TM gap above band 3 of a rectangular photonic crystal of round rods, with plane group pm

Light in the plane of an infinite crystal obeys −∇²E = (2πν)² εE, for the field perpendicular to the plane, where ν is 1 over the vacuum wavelength. The cell is spanned by perpendicular vectors of lengths 1 and 0.8. With centres in fractional coordinates, ε = 16 in a disc of radius 0.07 centred at (0, 0.55); ε = 16 in discs of radius 0.05 centred at (1/4, 0.95) and (3/4, 0.95); and ε = 1 elsewhere. Bound max ν₃(k) and min ν₄(k) over the Brillouin zone.

Bounds, including that on |k|, are rounded outwards (lower ones down, upper ones up). So are the percentages that bound gap/midgap, which come from the printed bounds on ν.

Wave vectors are listed in the reciprocal basis, so exp(2πi G·r) is periodic for integers G = (h, j), and |G|² = h² + 1.5625j². The discs fill f = π×0.07²/0.8 ≈ 0.01924 and 2×π×0.05²/0.8 ≈ 0.01963 of the cell. So ε has mean 1.583 and Fourier coefficients 15 × Σ f F S, where F = 2J₁(x)/x at x = 2π|G| × radius, and S is the mean of exp(−2πi G·r) over the centres. These are the first few, with each entry calculated from unrounded values:

G | G² | x | F | S | coefficient
(1, 0) | 1 | 0.44, 0.31 | 0.976, 0.988 | 1, 0 | 0.282
(0, 1) | 1.5625 | 0.55, 0.39 | 0.963, 0.981 | −0.951 + 0.309i, 0.951 + 0.309i | 0.010 + 0.175i
(1, 1) | 2.5625 | 0.70, 0.50 | 0.939, 0.969 | −0.951 + 0.309i, 0 | −0.258 + 0.084i
(2, 0) | 4 | 0.88, 0.63 | 0.906, 0.951 | 1, −1 | −0.019
(2, 1) | 5.5625 | 1.04, 0.74 | 0.871, 0.933 | −0.951 + 0.309i, −0.951 − 0.309i | −0.501 − 0.007i
(0, 2) | 6.25 | 1.10, 0.79 | 0.856, 0.925 | 0.809 − 0.588i, 0.809 + 0.588i | 0.420 + 0.015i
(1, 2) | 7.25 | 1.18, 0.85 | 0.835, 0.913 | 0.809 − 0.588i, 0 | 0.195 − 0.142i

Write [g] for a function's matrix in the kept plane waves. Ritz's method, with [ε], gives upper bounds. By Cauchy–Schwarz, multiplication by a positive g is at least the operator that is [1/g]⁻¹ on those waves and 0 on the rest. Apply that to g = c − ε, with a constant c > 16. The omitted waves then decouple and see ε = c. So replacing [ε] by c − [1/g]⁻¹ gives lower bounds, so long as each omitted wave has |k + G|² ≥ cν².

Symmetry and time reversal leave 1/4 of the zone, a quadrilateral with corners Γ = (0, 0), X = (1/2, 0), Y = (0, 1/2) and S = (1/2, 1/2). There |k| ≤ 0.801, so c = (least omitted |G| − 0.801)²/1², rounded down, serves up to ν = 1. Where a coarse search puts the edges:

waves | next G² | c | ν₃ at Y | ν₄ at S | time
15 | 6.25 | 2.88 | ≤ 0.787, no lower bound | ≤ 0.793, no lower bound | 5 ms
47 | 18.0625 | 11.8 | ≤ 0.728, no lower bound | ≤ 0.793, no lower bound | 6 ms
133 | 55.0625 | 43.8 | [0.677, 0.706] | [0.7883, 0.7913] | 62 ms
353 | 140.5625 | 122 | [0.6968, 0.7013] | [0.79037, 0.79079] | 1.1 s

With 353 waves, the symmetry points and corners have:

k | vacuum ν² | ν₃ | ν₄
Γ | 0, 1 (×2), 25/16 (×2) | [0.671, 0.676] | [0.919, 0.922]
X | 1/4 (×2), 29/16 (×4) | [0.678, 0.683] | [0.925, 0.929]
Y | 0.39 (×2), 1.39 (×4) | [0.696, 0.702] | [0.842, 0.844]
S | 0.64 (×4) | [0.588, 0.592] | [0.790, 0.791]

The quadratic form is convex in k. So on a triangle, the top Ritz value in the centre's three lowest states is greatest at a corner, and bounds ν₃ from above. Five triangles give ν₃ ≤ 0.7401:

corners | its ν there
Γ, Y, (1/4, 1/4) | 0.7054, 0.7401, 0.6795
Γ, X, (1/4, 1/4) | 0.7293, 0.7061, 0.6770
(1/4, 1/4), Y, (1/4, 1/2) | 0.6791, 0.7309, 0.6729
(1/4, 1/4), (1/4, 1/2), S | 0.6800, 0.6776, 0.6121
(1/4, 1/4), X, S | 0.6696, 0.7327, 0.6460

For ν₄, take the lower-bound form, replace it by its tangent in k at the centre, and add a large penalty, of rank three, on its own three lowest states there. The least eigenvalue is then at most ν₄², and concave in k, so it's least at a corner. Five triangles give ν₄ ≥ 0.7210:

corners | its ν there
Γ, Y, (1/4, 1/4) | 0.8657, 0.7381, 0.8564
Γ, X, (1/4, 1/4) | 0.8740, 0.8929, 0.8526
(1/4, 1/4), Y, S | 0.8353, 0.7937, 0.7210
(1/4, 1/4), X, (1/2, 1/4) | 0.8538, 0.9086, 0.8648
(1/4, 1/4), (1/2, 1/4), S | 0.8547, 0.8604, 0.7286

Now bisect the worst cell repeatedly, each half keeping its parent's bound if that is better.

triangles | max ν₃ ≤ | min ν₄ ≥ | gap/midgap ≥ | time
2 + 2 | 0.7645 | 0.6156 | not proved | 0.6 s
5 + 5 | 0.7401 | 0.7210 | not proved | 1.8 s
20 + 20 | 0.7027 | 0.7889 | 11.5% | 8.1 s
80 + 80 | 0.7013 | 0.7903 | 11.9% | 37 s

So 0.7013 < ν < 0.7903 has no TM mode. Conversely ν₃ ≥ 0.6968 at Y and ν₄ ≤ 0.79079 at S, which encloses both edges and limits the ratio to 12.7%. Before rounding, the cutoff's uncertainty in those two levels makes up nearly all of the enclosures' combined width. Those two Ritz states hold 78% and 3.5% of their electric energy where ε = 16.

TE modes fill this gap: band 2 runs from below 0.492 at X to above 0.936 at Γ.

With 147 waves and other sizes:

radius | max ν₃ | min ν₄
0.055, 0.035 | [0.793, 0.864] | [0.795, 0.798]
0.065, 0.045 | [0.704, 0.751] | [0.790, 0.795]
0.075, 0.055 | [0.634, 0.665] | [0.781, 0.788]
0.085, 0.065 | [0.576, 0.599] | [0.766, 0.775]

Raising ε anywhere lowers every frequency, so 0.751 < ν < 0.781 stays free of TM modes even if each radius errs independently by up to 0.005.